Testing a local energy with a kink for a quadratic-plus-quartic potential on the line

(a) A particle on the line has H = −d²/dx² + V with V = x⁴ + x²/2 (ħ²/2m = 1). E₀ is its lowest energy. It is claimed that ξ = exp(|x| − 6x²/5) has Hξ/ξ ≥ C = 11/8 for x ≠ 0, and hence that E₀ ≥ C. Check the argument and its conclusion.
(b) As in (a), with V = x⁴ + 2x², ξ = exp(|x| − 7x²/5) and C = 7/4.
(c) As in (a), with V = x⁴ + 4x², ξ = exp(|x| − 13x²/8) and C = 9/4.

Bounds are rounded outwards (lower ones down, upper ones up). Gaps and percentages come from the rounded numbers as printed.

(a) The ground state has no node, so work among even states. By symmetry all formulas are written for x > 0.

With W = −ξ′/ξ = 12x/5 − 1 and U = V + W′ − W²,
  W′ = 12/5 and W² = 144x²/25 − 24x/5 + 1
  U = x⁴ − 263x²/50 + 24x/5 + 7/5
  U − 11/8 = x⁴ − 263x²/50 + 24x/5 + 1/40 = x(x − 4/3)²(x + 8/3) + 11x²/150 + 8x/135 + 1/40 ≥ 0
so the premise is right. But W jumps from 1 to −1 at the origin, which adds −2δ(x) to U. The argument proves only H + 2δ(x) ≥ 11/8.

The state ψ = e^(−ax²/2) has ⟨xⁿ⁺²⟩/⟨xⁿ⟩ = (n + 1)/(2a), and kinetic energy a/2. So ⟨H⟩ = a/2 + 3/(4a²) + 1/(4a), which has a minimum near a = 1.56, and a = 3/2 gives E₀ ≤ 3/4 + 1/3 + 1/6 = 5/4 = 1.25. That is less than C, so the conclusion is false.

A valid lower bound. For real W(x), integrating ‖ψ′ + Wψ‖² by parts gives H = A†A + U, with A = d/dx + W and U = V + W′ − W² (W(0) = 0 leaves no boundary term). As A†A ≥ 0, E₀ ≥ inf U, and a number lies under U if the difference can be written with no negative term. With W = bx² + ax, U = (1 − b²)x⁴ − 2abx³ + (1/2 − a²)x² + 2bx + a, and inf U is largest near a = 1.13 and b = 0.304. For W = x²/4 + 9x/8,
  W′ = x/2 + 9/8 and W² = x⁴/16 + 9x³/16 + 81x²/64
  U = 15x⁴/16 − 9x³/16 − 49x²/64 + x/2 + 9/8
  U − 9/8 = 15x⁴/16 − 9x³/16 − 49x²/64 + x/2 = x(x − 3/4)²(15x/16 + 25/32) + (31/512)x(x − 1)² + x³/512 ≥ 0
so E₀ ≥ 9/8 = 1.125.

So 1.125 ≤ E₀ ≤ 1.250, a gap of 10% of the zero-point energy. Numerically (uncertified) E₀ ≈ 1.2333. On the same scale the lower bound misses it by 8.8%, and the upper by 1.4%. C = 1.375 lies above the numerical E₀ by 11% of that scale.

(b) With W = −ξ′/ξ = 14x/5 − 1 and U = V + W′ − W²,
  W′ = 14/5 and W² = 196x²/25 − 28x/5 + 1
  U = x⁴ − 146x²/25 + 28x/5 + 9/5
  U − 7/4 = x⁴ − 146x²/25 + 28x/5 + 1/20 = (x − 7/5)²(x² + 14x/5 + 5/196) + 71x²/4900 + 321x/1750 ≥ 0
so the premise is right. But W jumps from 1 to −1 at the origin, which adds −2δ(x) to U. The argument proves only H + 2δ(x) ≥ 7/4.

The state ψ = e^(−ax²/2) has ⟨xⁿ⁺²⟩/⟨xⁿ⟩ = (n + 1)/(2a), and kinetic energy a/2. So ⟨H⟩ = a/2 + 3/(4a²) + 1/a, which has a minimum near a = 1.89, and a = 2 gives E₀ ≤ 1 + 3/16 + 1/2 = 27/16 < 1.688. That is less than C, so the conclusion is false.

A valid lower bound. With W = bx² + ax, U = (1 − b²)x⁴ − 2abx³ + (2 − a²)x² + 2bx + a, and inf U is largest near a = 1.61 and b = 0.213. For W = x²/5 + 8x/5,
  W′ = 2x/5 + 8/5 and W² = x⁴/25 + 16x³/25 + 64x²/25
  U = 24x⁴/25 − 16x³/25 − 14x²/25 + 2x/5 + 8/5
  U − 8/5 = 24x⁴/25 − 16x³/25 − 14x²/25 + 2x/5 = x(x − 2/3)²(24x/25 + 71/150) + (1/6)x(x − 16/15)² ≥ 0
so E₀ ≥ 8/5 = 1.6.

So 1.600 ≤ E₀ ≤ 1.688, a gap of 5.2% of the zero-point energy. Numerically (uncertified) E₀ ≈ 1.6778. On the same scale the lower bound misses it by 4.6%, and the upper by 0.61%. C = 1.75 lies above the numerical E₀ by 4.3% of that scale.

(c) With W = −ξ′/ξ = 13x/4 − 1 and U = V + W′ − W²,
  W′ = 13/4 and W² = 169x²/16 − 13x/2 + 1
  U = x⁴ − 105x²/16 + 13x/2 + 9/4
  U − 9/4 = x⁴ − 105x²/16 + 13x/2 = x²(x − 3/2)² + 3x(x − 47/32)² + 29x/1024 ≥ 0
so the premise is right. But W jumps from 1 to −1 at the origin, which adds −2δ(x) to U. The argument proves only H + 2δ(x) ≥ 9/4.

The state ψ = e^(−ax²/2) has ⟨xⁿ⁺²⟩/⟨xⁿ⟩ = (n + 1)/(2a), and kinetic energy a/2. So ⟨H⟩ = a/2 + 3/(4a²) + 2/a, which has a minimum near a = 2.30, and a = 5/2 gives E₀ ≤ 5/4 + 3/25 + 4/5 = 217/100 = 2.17. That is less than C, so the conclusion is false.

A valid lower bound. With W = bx² + ax, U = (1 − b²)x⁴ − 2abx³ + (4 − a²)x² + 2bx + a, and inf U is largest near a = 2.11 and b = 0.152. For W = 7x²/50 + 53x/25,
  W′ = 7x/25 + 53/25 and W² = 49x⁴/2500 + 371x³/625 + 2809x²/625
  U = 2451x⁴/2500 − 371x³/625 − 309x²/625 + 7x/25 + 53/25
  U − 21/10 = x(x − 2/3)²(2451x/2500 + 446/625) + (8/375)(x − 7/8)² + x/5625 + 11/3000 ≥ 0
so E₀ ≥ 21/10 = 2.1.

So 2.100 ≤ E₀ ≤ 2.170, a gap of 3.2% of the zero-point energy. Numerically (uncertified) E₀ ≈ 2.1588. On the same scale the lower bound misses it by 2.7%, and the upper by 0.52%. C = 2.25 lies above the numerical E₀ by 4.2% of that scale.